Order of two Bloch levels at M in a hexagonal lattice with plane group p6

A particle in the infinite continuum has H = −∇² + V, with

V = −1.5 C₁ + 1.5 C₂
C₁ = cos(2x − y) + cos(x − 2y) + cos(x + y)
C₂ = cos(3x − y) + cos(2x − 3y) + cos(x + 2y)

The coordinates are the phases bᵢ·r of the cell's reciprocal basis, so ∇² = ∂x² + ∂x∂y + ∂y², with energies in units of ħ²b₁²/2m. Reciprocal vectors G = (h, j) have integer entries, and |G|² = h² + hj + j².

At Bloch vector k = (1/2, 0), sector A is even under (x, y) → (−x, −y). Sector B is odd under (−x, −y). Bound their lowest levels, E_A and E_B, and Δ = E_B − E_A.

Bounds are rounded outwards (lower ones down, upper ones up). Percentages, and bounds on Δ for this V, come from the printed numbers.

Term by term V ≥ −(1.5×3 + 1.5×3) = −9, and subdividing the cell proves V ≥ v = −6.76.

Sector A has symmetrized waves of kinetic energy 0.25, 0.75, 1.75, …, of which 19 are needed.

function | kinetic energy t | mean square
f₁ = cos(x/2) | 0.25 | 1/2
f₂ = cos(3x/2 − y) | 1.75 | 1/2
f₃ = cos(x/2 + y) | 1.75 | 1/2
f₄ = cos(3x/2) | 2.25 | 1/2
f₅ = cos(3x/2 − 2y) | 3.25 | 1/2
f₆ = cos(x/2 − 2y) | 3.25 | 1/2
f₇ = cos(5x/2 − y) | 4.75 | 1/2
f₈ = cos(3x/2 + y) | 4.75 | 1/2
f₉ = cos(x/2 + 2y) | 5.25 | 1/2
f₁₀ = cos(5x/2) | 6.25 | 1/2
f₁₁ = cos(3x/2 − 3y) | 6.75 | 1/2
f₁₂ = cos(5x/2 − 3y) | 7.75 | 1/2
f₁₃ = cos(x/2 − 3y) | 7.75 | 1/2
f₁₄ = cos(7x/2 − 2y) | 9.25 | 1/2
f₁₅ = cos(3x/2 + 2y) | 9.25 | 1/2
f₁₆ = cos(7x/2 − y) | 9.75 | 1/2
f₁₇ = cos(5x/2 + y) | 9.75 | 1/2
f₁₈ = cos(7x/2 − 4y) | 14.25 | 1/2
f₁₉ = cos(9x/2 − 2y) | 15.25 | 1/2

C₁f₁ = (1/2) f₂ + (1/2) f₃ + (1/2) f₅ + (1/2) f₆ + (1/2) f₇ + (1/2) f₈
C₂f₁ = (1/2) f₇ + (1/2) f₉ + (1/2) f₁₁ + (1/2) f₁₂ + (1/2) f₁₅ + (1/2) f₁₆
Vf₁ = −0.75 f₂ − 0.75 f₃ − 0.75 f₅ − 0.75 f₆ − 0.75 f₈ + 0.75 f₉ + 0.75 f₁₁ + 0.75 f₁₂ + 0.75 f₁₅ + 0.75 f₁₆
C₁f₂ = (1/2) f₁ + (1/2) f₃ + (1/2) f₆ + (1/2) f₁₀ + (1/2) f₁₂ + (1/2) f₁₄
C₂f₂ = (1/2) f₄ + (1/2) f₆ + (1/2) f₁₃ + (1/2) f₁₇ + (1/2) f₁₈ + (1/2) f₁₉
Vf₂ = −0.75 f₁ − 0.75 f₃ + 0.75 f₄ − 0.75 f₁₀ − 0.75 f₁₂ + 0.75 f₁₃ − 0.75 f₁₄ + 0.75 f₁₇ + 0.75 f₁₈ + 0.75 f₁₉

So f₁ has energy θ = 0.25, and squared couplings (after normalization) w₂ = 0.75² = 0.5625, w₃ = 0.75² = 0.5625, w₅ = 0.75² = 0.5625, w₆ = 0.75² = 0.5625, w₈ = 0.75² = 0.5625, w₉ = 0.75² = 0.5625, w₁₁ = 0.75² = 0.5625, w₁₂ = 0.75² = 0.5625, w₁₅ = 0.75² = 0.5625 and w₁₆ = 0.75² = 0.5625. Orthogonal to f₁ and f₂, H ≥ t + v ≥ 0.75 − 6.76 = −6.01. So E = −6.02 is a lower bound if the Schur complement of H − E on f₁ and f₂ is nonnegative. Each other function lowers that by at most the product of its couplings over t + v − E, which leaves 1/2 × [[a, b], [b, c]], with
a = 6.27 − 0.5625/1.01 − 1.125/2.51 − 0.5625/4.01 − 0.5625/4.51 − 0.5625/6.01 − 0.5625/7.01 − 0.5625/8.51 − 0.5625/9.01 ≥ 4.697
c = 7.77 − 0.5625/1.01 − 0.5625/1.51 − 0.5625/5.51 − 1.125/7.01 − 0.5625/8.51 − 0.5625/9.01 − 0.5625/13.51 − 0.5625/14.51 ≥ 6.369
|b| = |−0.75 − 0.5625/1.01 + 0.5625/7.01| ≤ 1.227
As a > 0 and ac ≥ b², E_A ≥ −6.02. From above, f₁ + u f₂ has energy (0.25 − 1.5 u + 1.75 u²)/(1 + u²), and u = 0.41 gives E_A ≤ −0.06.

Sector B starts at t = 0.25, 0.75, 1.75, …, of which 18 are needed.

function | t | mean square
g₁ = sin(x/2) | 0.25 | 1/2
g₂ = sin(3x/2 − y) | 1.75 | 1/2
g₃ = sin(x/2 + y) | 1.75 | 1/2
g₄ = sin(3x/2 − 2y) | 3.25 | 1/2
g₅ = sin(x/2 − 2y) | 3.25 | 1/2
g₆ = sin(5x/2 − y) | 4.75 | 1/2
g₇ = sin(3x/2 + y) | 4.75 | 1/2
g₈ = sin(x/2 + 2y) | 5.25 | 1/2
g₉ = sin(3x/2 − 3y) | 6.75 | 1/2
g₁₀ = sin(5x/2 − 3y) | 7.75 | 1/2
g₁₁ = sin(3x/2 + 2y) | 9.25 | 1/2
g₁₂ = sin(7x/2 − y) | 9.75 | 1/2
g₁₃ = sin(7x/2 − 3y) | 10.75 | 1/2
g₁₄ = sin(7x/2) | 12.25 | 1/2
g₁₅ = sin(9x/2 − 2y) | 15.25 | 1/2
g₁₆ = sin(7x/2 + y) | 16.75 | 1/2
g₁₇ = sin(9x/2 − 4y) | 18.25 | 1/2
g₁₈ = sin(11x/2 − 2y) | 23.25 | 1/2

C₁g₁ = −(1/2) g₂ − (1/2) g₃ + (1/2) g₄ − (1/2) g₅ + (1/2) g₆ + (1/2) g₇
C₂g₁ = −(1/2) g₆ − (1/2) g₈ − (1/2) g₉ + (1/2) g₁₀ + (1/2) g₁₁ + (1/2) g₁₂
Vg₁ = 0.75 g₂ + 0.75 g₃ − 0.75 g₄ + 0.75 g₅ − 1.5 g₆ − 0.75 g₇ − 0.75 g₈ − 0.75 g₉ + 0.75 g₁₀ + 0.75 g₁₁ + 0.75 g₁₂
C₁g₆ = (1/2) g₁ + (1/2) g₄ + (1/2) g₇ + (1/2) g₁₃ + (1/2) g₁₄ + (1/2) g₁₅
C₂g₆ = −(1/2) g₁ + (1/2) g₈ + (1/2) g₉ + (1/2) g₁₆ + (1/2) g₁₇ + (1/2) g₁₈
Vg₆ = −1.5 g₁ − 0.75 g₄ − 0.75 g₇ + 0.75 g₈ + 0.75 g₉ − 0.75 g₁₃ − 0.75 g₁₄ − 0.75 g₁₅ + 0.75 g₁₆ + 0.75 g₁₇ + 0.75 g₁₈

Here θ = 0.25, and w₂ = 0.75² = 0.5625, w₃ = 0.75² = 0.5625, w₄ = 0.75² = 0.5625, w₅ = 0.75² = 0.5625, w₆ = 1.5² = 2.25, w₇ = 0.75² = 0.5625, w₈ = 0.75² = 0.5625, w₉ = 0.75² = 0.5625, w₁₀ = 0.75² = 0.5625, w₁₁ = 0.75² = 0.5625 and w₁₂ = 0.75² = 0.5625. Keeping g₁ and g₆, with E = −6.02 below 0.75 − 6.76:
a = 6.27 − 1.125/1.01 − 1.125/2.51 − 0.5625/4.01 − 0.5625/4.51 − 0.5625/6.01 − 0.5625/7.01 − 0.5625/8.51 − 0.5625/9.01 ≥ 4.14
c = 10.77 − 0.5625/2.51 − 0.5625/4.01 − 0.5625/4.51 − 0.5625/6.01 − 0.5625/10.01 − 0.5625/11.51 − 0.5625/14.51 − 0.5625/16.01 − 0.5625/17.51 − 0.5625/22.51 ≥ 9.951
|b| = |−1.5 − 0.5625/2.51 − 0.5625/4.01 + 0.5625/4.51 + 0.5625/6.01| ≤ 1.647
As a > 0 and ac ≥ b², E_B ≥ −6.02. From above, g₁ + u g₆ has energy (0.25 − 3 u + 4.75 u²)/(1 + u²), and u = 0.3 gives E_B ≤ −0.20.

So far −5.96 ≤ Δ ≤ 5.82, which leaves the order open. Now let P project on a sector's n functions of least kinetic energy, listed above or not. Ritz's upper bound ignores the rest. Schur's lower bound keeps the couplings to them, but lowers V to −6.76 among them. Aronszajn's lowers W = V + 6.76 ≥ 0 to WP(PWP)⁻¹PW, and also bounds the second level, which Temple's inequality needs.

sector | n | Ritz (upper) | Schur | Aronszajn | Temple | (upper − best lower)/splitting | time
A | 1 | 0.25 | −6.02 | −6.02 | no bound | 3.8×10⁴% | 3 ms
A | 4 | −0.39 | −5.25 | −4.64 | no bound | 2.6×10⁴% | 3 ms
A | 9 | −1.24 | −3.50 | −2.91 | no bound | 1.0×10⁴% | 3 ms
A | 21 | −2.02 | −2.19 | −2.17 | −3.18 | 904% | 4 ms
A | 48 | −2.1226 | −2.1262 | −2.1260 | −2.1784 | 20% | 7 ms
A | 106 | −2.1254364 | −2.1254390 | −2.1254390 | −2.1255313 | 0.016% | 17 ms
A | 234 | −2.12543870 | −2.12543871 | −2.12543872 | −2.12543871 | 6.0×10⁻⁵% | 73 ms
B | 1 | 0.25 | −6.02 | −6.02 | no bound | 3.8×10⁴% | 3 ms
B | 4 | −0.66 | −4.77 | −4.52 | no bound | 2.3×10⁴% | 3 ms
B | 9 | −1.62 | −2.88 | −2.58 | no bound | 5783% | 3 ms
B | 21 | −2.02 | −2.22 | −2.19 | −2.71 | 1024% | 4 ms
B | 48 | −2.1400 | −2.1426 | −2.1425 | −2.1641 | 15% | 7 ms
B | 106 | −2.1420367 | −2.1420387 | −2.1420387 | −2.1420783 | 0.012% | 18 ms
B | 234 | −2.14203847 | −2.14203848 | −2.14203849 | −2.14203848 | 6.0×10⁻⁵% | 73 ms

Hence −0.01659978 ≤ Δ ≤ −0.01659976, and B is lower. Among all the levels at this k (uncertified), E_A is band 2 and E_B is band 1.

First-order perturbation theory gives Δ = 0, missing the splitting. Second order gives 0.25 − 1.125/1.5 − 1.125/3 − 0.5625/4.5 − 0.5625/5 − 0.5625/6.5 − 0.5625/7.5 − 0.5625/9 − 0.5625/9.5 ≈ −1.3957 for A, which is provably too high, by about 4396% of |Δ|. For B it gives 0.25 − 1.125/1.5 − 1.125/3 − 2.8125/4.5 − 0.5625/5 − 0.5625/6.5 − 0.5625/7.5 − 0.5625/9 − 0.5625/9.5 ≈ −1.8957, which is provably too high, by about 1484% of |Δ|.

By Hellmann–Feynman, ⟨C⟩ is a level's slope in that term's amplitude. Every term has mean 0 in f₁ and g₁. The means in the converged states are uncertified.

term | mean in state A | in state B
C₁ | 1.99 | 1.97
C₂ | −0.69 | −0.69

Removing any one term leaves a proved |Δ| ≤ 0.000001.